LiB⁷⁺ at a bond length of 0.25: a moment bootstrap for the energy, and which identities to add

An electron moves around two fixed nuclei on the z axis: A, of charge 5, at z = −0.125, and B, of charge 3, at z = 0.125. The boron nucleus is A, not B. The electron's distances are a from A and b from B. E is the ground-state energy. In atomic units, without the constant Coulomb energy between A and B,
  H = −∇²/2 + V, with V = −5/a − 3/b.
A large variational calculation gives E ≈ −23.8089 (computed), and the continuum starts at 0. The task is to prove a lower bound without a basis set.

The configurations are |a − b| ≤ 0.25 ≤ a + b. Let c = (a² + b² − 0.0625)/(2ab), the cosine of the angle between the directions to A and B. The lowest state is unique and has no nodes, so it is a function of a and b. With Δ = ∇²,
  |∇a|² = 1, |∇b|² = 1, ∇a·∇b = c, Δa = 2/a, Δb = 2/b.

Let ψ be the lowest state, ⟨X⟩ the mean of X with weight |ψ|², and g = ∇ ln ψ. For any function f, ⟨f(H − E)⟩ = 0, which after integrating by parts reads
  ⟨f|g|²/2 + f(V − E) − Δf/4⟩ = 0.
For any vector field Y, integrating by parts gives
  ⟨Y·g + div Y/2⟩ = 0,
where div(h∇v) = ∇h·∇v + hΔv. Here Y and ∇f must stay bounded near the charges, have no jumps, and grow at most like a power, so that no boundary term is left. The bootstrap keeps a few of these identities, forgets that they come from a wave function, and allows any probability distribution of the configuration and of g that satisfies them. The bound is the lowest energy of any allowed distribution. An identity that this distribution already satisfies can't improve it alone. One that it violates may not either, if other distributions tie with it. To prove a bound, add the identities with multipliers, so that f and Y become sums. Completing the square in g gives
  ⟨f(V − E) − Δf/4 + div Y/2 − |Y|²/(2f)⟩ ≤ 0, provided that f ≥ 0.
So if the function in these brackets is nowhere negative with E₀ in place of E, then (E − E₀)⟨f⟩ ≥ 0, and E ≥ E₀. “Proved” means that this was verified rigorously for all configurations by Bernstein subdivision. Proved bounds are rounded down, and the gaps and their percentages come from the bounds and E as printed. Limits are for ε → 0⁺, and a vanishing probability can still add to a mean that is large there. The distributions are rounded, so they meet even the kept identities only to within about 3% of their terms.

Each round scans a list of 18 simple identities for single additions, taking each f with its matching Y. It also looks for groups, by adding all the identities up to some degree and, if they gain, dropping the least useful in turn. It sets aside additions that gain too little, are numerically doubtful, or would bring more than 6 new identities or 17 in all. Of the rest it keeps the one with the largest estimate of ln(old gap/new gap)/(n + 1), even if another has a better bound. Here n is the number of identities added, and the gap is to the computed E. Any other additions shown are picked afterwards, and only if their bounds are worse and don't nearly tie. The tests on the distributions also come afterwards, and play no part in the choice.

Start with (1), (2) and (3):
  (1) f = 1: ⟨|g|²⟩/2 − 5⟨1/a⟩ − 3⟨1/b⟩ − E = 0.
  (2) Y = ∇a: ⟨∇a·g⟩ + ⟨1/a⟩ = 0.
  (3) Y = ∇b: ⟨∇b·g⟩ + ⟨1/b⟩ = 0.
With f = 1 and Y = 5∇a + 3∇b, E ≥ −32 is proved, which leaves a gap of 8.2 to the computed E.
The allowed distribution with the lowest energy is about this one (computed), which no wave function has:
  probability 1 at a = 0.2, b = 0.45 (on the axis, on the side of A), with g = −5∇a − 3∇b
  probability 5.8ε at a = 0.25 + ε, b = ε (at B), with g = −5∇a − 3∇b
  probability 3ε at a = ε, b = 0.25 + ε (at A), with g = −5∇a − 3∇b

Round 1. Some of the candidate identities, tested on this distribution with E = −32:
  (4) f = a²: ⟨a²|g|²⟩/2 − 3/2 − 3⟨a²/b⟩ − 5⟨a⟩ − E⟨a²⟩ = 0.
    Here the left side is 1.28 − 1.50 − 1.35 − 1.00 + 1.28 ≈ −1.29.
  (5) Y = a²∇a: ⟨a²∇a·g⟩ + 2⟨a⟩ = 0.
    Here the left side is −0.320 + 0.400 ≈ 0.080.
  (6) Y = a²∇b: ⟨a²∇b·g⟩ + ⟨a²/b⟩ + ⟨ac⟩ = 0.
    Here the left side is −0.320 + 0.451 + 0.200 ≈ 0.331.
  (7) f = b: ⟨b|g|²⟩/2 − ⟨1/b⟩/2 − 3 − 5⟨b/a⟩ − E⟨b⟩ = 0.
    Here the left side is 14.4 − 4.0 − 3.0 − 15.0 + 14.4 ≈ 6.8.
  (8) Y = b∇a: ⟨b∇a·g⟩ + ⟨b/a⟩ + ⟨c⟩/2 = 0.
    Here the left side is −3.60 + 3.00 + 0.50 ≈ −0.10.
  (9) Y = a∇a: ⟨a∇a·g⟩ + 3/2 = 0.
    Here the left side is −1.60 + 1.50 ≈ −0.10.
  (10) Y = b∇b: ⟨b∇b·g⟩ + 3/2 = 0.
    Here the left side is −3.60 + 1.50 ≈ −2.10.
  (11) f = a: ⟨a|g|²⟩/2 − ⟨1/a⟩/2 − 5 − 3⟨a/b⟩ − E⟨a⟩ = 0.
    Here the left side is 6.40 − 4.00 − 5.00 − 5.68 + 6.40 ≈ −1.88.
  (12) Y = a∇b: ⟨a∇b·g⟩ + ⟨a/b⟩ + ⟨c⟩/2 = 0.
    Here the left side is −1.60 + 1.89 + 0.50 ≈ 0.79.
Adding identities to those kept so far would give (computed):
  (4), (5) and (6): E ≥ −27.5
  (9), (11) and (12): E ≥ −27.1
  (7), (8), (9) and (10): E ≥ −24.4
Keep (7), (8), (9) and (10). Leaving one of them out would give, for example (computed):
  (7), (8) and (9) alone: E ≥ −25.1
  (7), (8) and (10) alone: E ≥ −26.9
With f = 1 + 1.23b and Y = (2.792 − 2.7a + 15b)∇a + (4.06 − 3.8b)∇b, E ≥ −24.41 is proved, which leaves a gap of 0.60.
The allowed distribution with the lowest energy is about this one (computed), which no wave function has:
  probability 0.549 at a = 0.151, b = 0.284 (on the side of A), with g = −4.92∇a − 2.21∇b
  probability 0.37 at a = 0.303, b = 0.131 (on the side of B), with g = −3.39∇a − 3.07∇b
  probability 0.069 at a = 0.85, b = 1.1 (on the axis, on the side of A), with g = −7.22∇a + 0.051∇b
  probability 0.012 at a = 0.015, b = 0.235 (between A and B, on the side of A), with g = −4.87∇a − 2.46∇b

Round 2. Some of the candidate identities, tested on this distribution with E = −24.41:
  (12) as above.
    Here the left side is −1.36 + 1.20 + 0.27 ≈ 0.11.
  (13) f = ab: ⟨ab|g|²⟩/2 − ⟨a/b⟩/2 − ⟨b/a⟩/2 − 3⟨a⟩ − 5⟨b⟩ − ⟨c⟩/2 − E⟨ab⟩ = 0.
    Here the left side is 2.37 − 0.60 − 0.73 − 0.76 − 1.42 − 0.27 + 2.51 ≈ 1.10.
  (14) Y = ab∇b: ⟨ab∇b·g⟩ + 3⟨a⟩/2 + ⟨bc⟩/2 = 0.
    Here the left side is −0.644 + 0.381 + 0.088 ≈ −0.175.
  (4) as above.
    Here the left side is 2.09 − 1.50 − 1.05 − 1.27 + 2.35 ≈ 0.62.
  (6) as above.
    Here the left side is −0.586 + 0.349 + 0.164 ≈ −0.073.
  (11) as above.
    Here the left side is 5.00 − 2.87 − 5.00 − 3.61 + 6.20 ≈ −0.28.
  (5) as above.
    Here the left side is −0.608 + 0.508 ≈ −0.100.
Adding identities to those kept so far would give (computed):
  (4), (6), (12), (13) and (14): E ≥ −23.92
  (11) and (12): E ≥ −24.34
  (4), (5) and (6): E ≥ −24.36
  (12): E ≥ −24.34
Keep (4), (6), (12), (13) and (14). Leaving one of them out would give, for example (computed):
  (6), (12), (13) and (14) alone: E ≥ −24.05
  (4), (12), (13) and (14) alone: E ≥ −24.11
With f = 1 + 0.555b + 0.9a² − 0.7ab and Y = (4.2193 − 2a + 5.6b)∇a + (2.042 + 4.1a − 1.35b + 5.2a² − 6.5ab)∇b, E ≥ −23.926 is proved, which leaves a gap of 0.12.
The allowed distribution with the lowest energy is about this one (computed), which no wave function has:
  probability 0.451 at a = 0.135, b = 0.254 (on the side of A), with g = −4.74∇a − 1.87∇b
  probability 0.31 at a = 0.38, b = 0.48 (on the side of A), with g = −4.85∇a − 1.98∇b
  probability 0.13 at a = 0.24, b = 0.08 (on the side of B), with g = −3.87∇a − 2.86∇b
  probability 0.08 at a = 0.51, b = 0.26 (on the axis, on the side of B), with g = −3.62∇a − 3.32∇b
  probability 0.029 at a = 0.036, b = 0.286 (on the axis, on the side of A), with g = −4.99∇a − 1.51∇b

Round 3. Some of the candidate identities, tested on this distribution with E = −23.926:
  (11) as above.
    Here the left side is 4.91 − 2.83 − 5.00 − 3.11 + 6.02 ≈ −0.01.
  (15) Y = ab∇a: ⟨ab∇a·g⟩ + 3⟨b⟩/2 + ⟨ac⟩/2 = 0.
    Here the left side is −0.537 + 0.454 + 0.081 ≈ −0.002.
  (16) f = ab²: ⟨ab²|g|²⟩/2 − 3⟨a⟩/2 − ⟨b²/a⟩/2 − 3⟨ab⟩ − 5⟨b²⟩ − ⟨bc⟩ − E⟨ab²⟩ = 0.
    Here the left side is 0.727 − 0.378 − 0.242 − 0.256 − 0.546 − 0.191 + 0.816 ≈ −0.070.
  (17) Y = ab²∇a: ⟨ab²∇a·g⟩ + 3⟨b²⟩/2 + ⟨abc⟩ = 0.
    Here the left side is −0.219 + 0.164 + 0.064 ≈ 0.009.
  (18) Y = ab²∇b: ⟨ab²∇b·g⟩ + 2⟨ab⟩ + ⟨b²c⟩/2 = 0.
    Here the left side is −0.200 + 0.171 + 0.039 ≈ 0.010.
  (5) as above.
    Here the left side is −0.511 + 0.503 ≈ −0.008.
Adding identities to those kept so far would give (computed):
  (11), (15), (16), (17) and (18): E ≥ −23.874
  (11): E ≥ −23.916
  (5): no gain (meaning under about 1% of what is left to gain)
  (15): E ≥ −23.917
Keep (11), (15), (16), (17) and (18). Leaving one of them out would give, for example (computed):
  (11), (15), (16) and (17) alone: E ≥ −23.901
  (11), (15), (16) and (18) alone: E ≥ −23.887
With f = 1 + 0.3a + 0.521b + 0.4a² − 3.15ab + 2.9ab² and Y = (4.2156 − 1.93a + 5.24b − 8ab + 8ab²)∇a + (2.1245 + 3.8a − 1.52b + 2a² − 11.4ab + 12ab²)∇b, E ≥ −23.876 is proved, which leaves a gap of 0.067.

With 17 identities, the gap is 0.82% of the first one, and 0.28% of the binding energy.